Lower bounds from spin-reflection positivity for a C₁₁H₁₁ radical with one square in the Pariser–Parr–Pople model

The molecule is C₁₁H₁₁, with the SMILES [CH2]C=C1C(=C)C(=CC=C)C1=C. Its 11 carbons, numbered in that order, have one π orbital each, and the 11 bonds are 1–2–3–4–5, 6–7–8–9, 10–11, 3–10, 4–6 and 6–10. The Hamiltonian is H = −t Σ hᵢⱼ + U Σ nᵢ↑nᵢ↓ + Σ Vᵢⱼ(nᵢ − 1)(nⱼ − 1), where hᵢⱼ = Σσ (c†ᵢσ cⱼσ + h.c.) hops along a bond. Here t = 2.4 eV and U = 11.26 eV. The geometry is idealized as flat, with bonds of 1.4 Å, regular rings, radial bonds from the rings and 120° angles in the chains; 1–2–3–4, 10–6–7–8 and 6–7–8–9 are trans. The last sum has each pair of atoms once. At r Å apart, Vᵢⱼ is Ohno's form U/√(1 + (Ur/14.4)²) rounded to 0.01 eV, which at the shortest distances gives 7.59 eV at 1.40 Å, 6.11 eV at 1.98 Å and 5.25 eV at 2.425 Å.

E(M) is the lowest energy of this finite lattice model with 11 π electrons and Sᶻ = M, that is, with total spin at least M. We certify these energies and the spin gap.

Bounds are rounded outwards (lower ones down, upper ones up), unless marked ≈. Differences and percentages come from the printed numbers.

Atoms 1, 3, 5, 6, 8 and 11 form one sublattice, against five in the other, and we start from half the difference, M = 1/2. Exchange particles and holes for the down spins, with a sign on one sublattice. A state becomes a 462×462 matrix W, indexed by the occupations a of six up electrons and b of six down holes. H acts as L(W) = TW + WT + D∘W, where T is the spinless hopping, ∘ multiplies entries, and D(a, b) = ½Σᵢⱼ Vᵢⱼ(aᵢ − bᵢ)(aⱼ − bⱼ) with Vᵢᵢ = 11.26 eV. Moving one electron from atom 1 to 2 costs D = 11.26 − 7.59 = 3.67 eV. The matrix V has no eigenvalue below 1.60 eV, so the cross term −a·Vb is minus a Gram matrix.

Replacing a Hermitian W by |W| can't raise that term and changes no other, so some lowest state has W₀ ⪰ 0 (Lieb). If W ≻ 0 and L(W) ⪰ eW, then E(1/2) tr(W₀W) = tr(W₀L(W)) ≥ e tr(W₀W). This matrix form of Barta's bound needs only 462×462 factorizations for 213,444 amplitudes. The Hückel levels are ±5.889, ±3.738, ±2.789, ±2.400, ±1.081 and 0 eV. W = 1 has L(W) = 2T, so the lowest six give e ≈ 2×(−15.897) = −31.794 eV. The best determinant found gives −20.95323 eV and a converged Lanczos vector −22.45993 eV. Errors below are measured from the latter, as shares of the correlation energy between the two, 1.50670 eV.

The matrix exp(−βT) is a projected spin-density-wave state, and multiplying its entries by exp(−gD), a Jastrow factor, keeps it positive (β and g are in 1/eV). With tr W² = 1 and δ = 10⁻⁷ added to the diagonal, the largest e and the Rayleigh quotient bracket E(1/2) (a dash is below −100):

β | g = 0 | g = 0.02 | g = 0.05 | g = 0.07 | g = 0.1
0.3 | [−34, −20.1] | [−25.0, −19.9] | [−24.4, −19.3] | [−24.7, −18.8] | [−25.2, −17.9]
0.5 | [–, −21.2] | [−68, −21.47] | [−25.5, −21.56] | [−23.5, −21.4] | [−24.1, −21.0]
0.7 | [–, −21.0] | [–, −21.55] | [−40, −21.97] | [−26.1, −22.05] | [−24.3, −21.90]
1.5 | [–, −20.3] | [–, −21.0] | [−68, −21.81] | [−48, −22.10] | [−39, −22.25]
3 | [–, −20.1] | [–, −20.8] | [–, −21.68] | [–, −22.00] | [–, −22.20]
10 | [–, −20.0] | [–, −20.8] | [–, −21.65] | [–, −21.97] | [–, −22.18]

The best lower bound here, at β = 0.5 and g = 0.07, errs by 69%, and the best upper bound, at β = 1.5 and g = 0.1, by 14%. The latter state's own lower bound is worse than that of W = 1. Lanczos vectors grown from W = 1 needn't be positive, so δ is tuned for their lower bounds.

steps | least eigenvalue of W | δ | E(1/2) ≥ | error | E(1/2) ≤ | error
4 | −0.04 | 0.1 | −26.67 | 279% | −18.269 | 278%
8 | −0.01 | 0.1 | −23.98 | 101% | −21.937 | 35%
12 | −0.01 | 0.1 | −26.02 | 236% | −22.373 | 5.8%
16 | −0.001 | 0.03 | −24.52 | 137% | −22.449 | 0.73%
24 | −2×10⁻⁴ | 0.001 | −23.10 | 42% | −22.45968 | 0.017%
32 | −2×10⁻⁵ | 10⁻⁴ | −22.546 | 5.7% | −22.45992 | 0.00066%

After 103 Lanczos steps, W's eigenvalues begin 0.898, 0.218, 0.187, 0.174 and 0.154. With δ = 10⁻⁹ it proves −22.45994 ≤ E(1/2) ≤ −22.45993 eV, in 4.0 s. Other sectors go the same way.

M | size of W | free electrons | E(M) ≥ | E(M) ≤ | E(M) − E(M − 1)
1/2 | 462 | −31.794 | −22.4600 | −22.4599 | –
3/2 | 330 | −29.632 | −20.9244 | −20.9243 | [1.5355, 1.5357]
5/2 | 165 | −24.832 | −17.5108 | −17.5107 | [3.4135, 3.4137]
7/2 | 55 | −19.254 | −13.4757 | −13.4756 | [4.0350, 4.0352]
9/2 | 11 | −11.778 | −8.3839 | −8.3838 | [5.0917, 5.0919]
11/2 | 1 | 0.000 | 0.0000 | 0.0000 | [8.3838, 8.3839]

So the ground state is a doublet, and the lowest state of higher spin is 1.5355 to 1.5357 eV above it, against 2.162 eV for free electrons.